Two-sided bounds on the π ionization energies of isocytosine

Isocytosine, C₄H₅N₃O, has the SMILES Nc1nccc(=O)[nH]1, whose order numbers its heavy atoms. It is held planar, with these (y, z) in Å: N1 (−0.98, 2.07), C2 (−0.28, 0.91), N3 (1.04, 0.95), C4 (1.67, −0.25), C5 (1.06, −1.48), C6 (−0.38, −1.56), O7 (−1.10, −2.55), N8 (−0.98, −0.27), H on N1 (−1.99, 2.11), H on N1 (−0.46, 2.93). The other hydrogens lie on the outer bisectors, with C–H = 1.09 Å and N–H = 1.01 Å. Ĥ is the Coulomb Hamiltonian of 10 π electrons (48 more are frozen) in 8 orbitals: π₁² π₂² π₃² π₄² π₅² of Hartree–Fock (RHF) in cc-pVDZ, and the 3 virtual π combinations closest to the STO-3G space. Its rounded integrals define a finite-basis problem, not the continuum one. Energies are in eV, with totals counted from E(RHF) = −392.650 Eh. The Fock levels are π₁ −17.29 (30% on N8), π₂ −14.65 (30% on O7), π₃ −12.50 (31% on N3), π₄ −11.72 (46% on N8), π₅ −8.59 (41% on C5), π₆ 5.42 (36% on C4), π₇ 6.95 (30% on C2) and π₈ 11.55. Percentages are uncertified weights of orbitals on atoms and, below, of vectors in excitations i → a of the RHF determinant (only the largest are listed).

ψ is the lowest of 1176 ¹A′ states (in Cs). Bound the vertical ionization energies I₁ ≤ I₂ ≤ …, counted within each symmetry, to ²A″ states of C₄H₅N₃O⁺ in the same orbitals, with trial spaces of up to n + 1 holes and n particles (1h, 2h1p, …) and sharp floors under higher levels. Bounds are rounded outwards. Widths are taken from the printed bounds; other table entries, intermediate steps and diagnostics use unrounded values.

As exceptions, the intervals for I + ε and comparisons between bounds come from the printed numbers. In the tables, the Ritz value θ₁ is an upper bound, and so is rounded up.

A converged Temple bound fixes ψ's energy at −1.6158. Counted from there, Ritz values θ_j are upper bounds on I_j. Let W be the Gram matrix of their residuals, with W₁₁ = σ₁². Let β_m be level m + 1, rounded down after an untimed diagonalization and proved by a Cholesky factorization, so that I_(m+1) ≥ β_m. If θ_m < β_m, the eigenvalues of the m×m matrix θ_j δ_jk − W_jk/√((β_m − θ_j)(β_m − θ_k)) are lower bounds on I₁ to I_m (Lehmann; Temple for m = 1).

²A″ has 2352 states, beginning with 85% π₅ hole, 79% π₄ hole, 70% π₃ hole and 60% π₂ hole, and β₁ = 10.43, β₂ = 11.11 and β₃ = 12.64. The bare π₅ hole has θ = 8.587 + 1.616, and 34% of its variance is from 2h1p terms; its largest part is 5.0% π₃ π₅ → π₆. At 4h3p, θ₁ = 7.850, θ₂ = 10.496, W₁₁ = 2.052, W₂₂ = 2.789 and |W₁₂| = 0.02894. Temple gives I₁ ≥ 7.850 − 2.052/(10.43 − 7.850) ≈ 7.05. For m = 2 the diagonal is 7.850 − 2.052/3.260 = 7.22 and 10.496 − 2.789/0.614 = 5.95, and the coupling 0.02894/√(3.260×0.614) = 0.0205, so I₁ ≥ 5.95 and I₂ ≥ 7.22.
space | size | ms | θ₁ | σ₁ | I₁ ≥ (m = 1) | I₁ ≥ (m = 2) | I₁ ≥ (m = 3) | I₂ without β₁ | I₃ without β₂
1h | 5 | 11 | 10.21 | 6.75 | −191 | – | – | ≤ 13.34 | ≤ 14.13
2h1p | 80 | 9 | 9.19 | 5.98 | −19.54 | – | – | ≤ 11.99 | ≤ 12.70
3h2p | 470 | 19 | 7.97 | 2.43 | 5.57 | −6.17 | 4.95 | [6.54, 10.66] | [7.08, 11.36]
4h3p | 1280 | 220 | 7.85 | 1.43 | 7.05 | 5.95 | 7.39 | [9.19, 10.50] | [9.47, 11.17]
5h4p | 2027 | 770 | 7.813 | 0.369 | 7.760 | 7.771 | 7.784 | [10.351, 10.440] | [10.98, 11.12]
6h5p | 2312 | 1300 | 7.8111 | 0.137 | 7.8039 | 7.8054 | 7.8071 | [10.420, 10.438] | [11.096, 11.113]
At 5h4p, m = 3 is 1.8 times as tight as Temple. At 3h2p, m = 2 is 5.9 times looser than Temple.

The best bounds, including those from β, compare with Koopmans' theorem (ε is the Fock level, as rounded) as follows, for the distinct tabulated levels enclosed to within 2 eV:
state | largest part | I | width/I | Koopmans' −ε | I + ε
1 ²A″ | 85% π₅ hole | [7.8071, 7.8111] | 0.051% | 8.59 | [−0.7829, −0.7789]
2 ²A″ | 79% π₄ hole | [10.43, 10.438] | 0.077% | 11.72 | [−1.290, −1.282]
3 ²A″ | 70% π₃ hole | [11.11, 11.113] | 0.027% | 12.50 | [−1.390, −1.387]